A moment hierarchy for Ni₁₂Mn₆ as a tube of 3 stacked hexagons

Sites 1…6, 13…18 are Ni²⁺ (s = 1); sites 7…12 are Mn²⁺ (s = 5/2). H = Σ J Sᵢ·Sⱼ over 30 bonds (model values, cm⁻¹):
J = 12 on 1–7, 2–8, 3–9, 4–10, 5–11, 6–12, 7–13, 8–14, 9–15, 10–16, 11–17, 12–18
J = 10 on 1–2, 1–6, 2–3, 3–4, 4–5, 5–6, 13–14, 13–18, 14–15, 15–16, 16–17, 17–18
J = 4 on 7–8, 7–12, 8–9, 9–10, 10–11, 11–12
It has 2.5×10¹⁰ states and 24 site symmetries. Enclose its ground-state energy E₀.

Bounds are rounded outwards (lower ones down, upper ones up). Gaps and percentages come from the printed bounds.

Luttinger–Tisza. As a matrix, J + diag(μ) ⪰ 0 for μ = 45.1 on {1…6,13…18} and 19.5 on {7…12}. Then H + ½Σ μSᵢ² is a sum of squares, and E₀ ≥ −½Σ μ s(s+1) = −½(12×45.1×2 + 6×19.5×8.75) ≥ −1053.08. With s² instead, unentangled states have ⟨H⟩ ≥ −636.23.

Or split H into solvable pieces and their symmetry images, and add up the minima. S(A) sums the spins on the sites A:
  2 S₇·S(1,8,12,13) ≥ −2×(5/2)×(7 + 1) = −40 [6 images]
  5 S₁·S(2,7) ≥ −5×1×(7/2 + 1) = −22.5 [24 images]
Pairs in several pieces get their full J: 2×5 = 10 on 1–2; 2×5 + 2 = 12 on 1–7; 2×2 = 4 on 7–8 (and pairs equivalent by symmetry). So E₀ ≥ −6×40 − 24×22.5 = −780. Luttinger–Tisza's optimum would make 2 S₇·S(1,8,12,13) ≈ −52, below its minimum.

Matrix-product states of spin 0 keeping 10, 30, 100 and 300 multiplets (20 s) certify E₀ ≤ −724.21, −728.63, −729.06 and −729.06. From below, minimize ⟨H⟩ over moments that obey ⟨O†O⟩ ≥ 0 for O in a growing span of operators, and two commutator conditions that any ground state meets. Quadratics are Sᵢ·Sⱼ, Sᵢ×Sⱼ and the symmetric traceless tensors SᵢᵃSⱼᵇ (also with i = j). Gaps are relative to the best trial energy, −729.06:
  the identity and the 18 spins, which is Luttinger–Tisza with the best μ (14 moments, <0.1 s): E₀ ≥ −1052.40, gap 44%
  + quadratics on the 30 bonds (128 moments, 0.1 s): E₀ ≥ −737.49, gap 1.2%
  + quadratics on 78 pairs within distance 2 (412 moments, 0.4 s): E₀ ≥ −732.20, gap 0.43%
  + quadratics on all 153 pairs (608 moments, 2 s): E₀ ≥ −731.61, gap 0.35%
  + ⟨[H, Sᵢ·Sⱼ×Sₖ]⟩ = 0 (608 moments, 1 s): E₀ ≥ −731.59, gap 0.35%
  + ⟨[O†, [H, O]]⟩ ≥ 0 (608 moments, 4 s): E₀ ≥ −731.05, gap 0.27%
  + Sᵢ(Sⱼ·Sₖ) and Sᵢ·Sⱼ×Sₖ on connected sites (2345 moments, 14 s): E₀ ≥ −729.40, gap 0.047%
So −40.523 ≤ E₀/18 ≤ −40.503. Entanglement gains at least −636.23 + 729.06 = 92.83 cm⁻¹, and the enclosure's width, 0.34, is 0.37% of that.

The quadratics gain 320.79 in reaching −731.61. That bound falls to −756.21 (8% of the gain lost) without Sᵢ·Sⱼ, falls to −865.46 (42% of the gain lost) without Sᵢ×Sⱼ and barely changes without the tensors.

Uncertified mean ⟨Sᵢ·Sⱼ⟩ in the last relaxation (trial state in brackets), for 102 of the 153 pairs:
  distance 1: −1.08 (−1.08) on 12 pairs like 1–2, −3.09 (−3.09) on 12 pairs like 1–7, −6.41 (−6.40) on 6 pairs like 7–8
  distance 2: 0.82 (0.82) on 12 pairs like 1–3, 2.30 (2.30) on 24 pairs like 1–8, 0.96 (0.96) on 6 pairs like 1–13, 5.33 (5.34) on 6 pairs like 7–9
  distance 3: −0.79 (−0.79) on 6 pairs like 1–4
  distance 4: 2.01 (2.01) on 12 pairs like 1–10
  distance 5: −0.78 (−0.79) on 6 pairs like 1–16
The pieces' gap of 7.0% arises as the trial state's unrounded correlations give 2 S₇·S(1,8,12,13) ≈ −38.0 against −40 and 5 S₁·S(2,7) ≈ −20.9 against −22.5.

With ⟨H⟩ at most the trial energy, quadratics and commutators certify that in any ground state ⟨Sᵢ·Sⱼ⟩, averaged over the 6 pairs like 7–8, is in [−6.48, −6.26], below the unentangled limit −6.25. Likewise S(S+1) ≤ 1.3, so the total spin is 0. As no loop is frustrated, Lieb–Mattis agrees.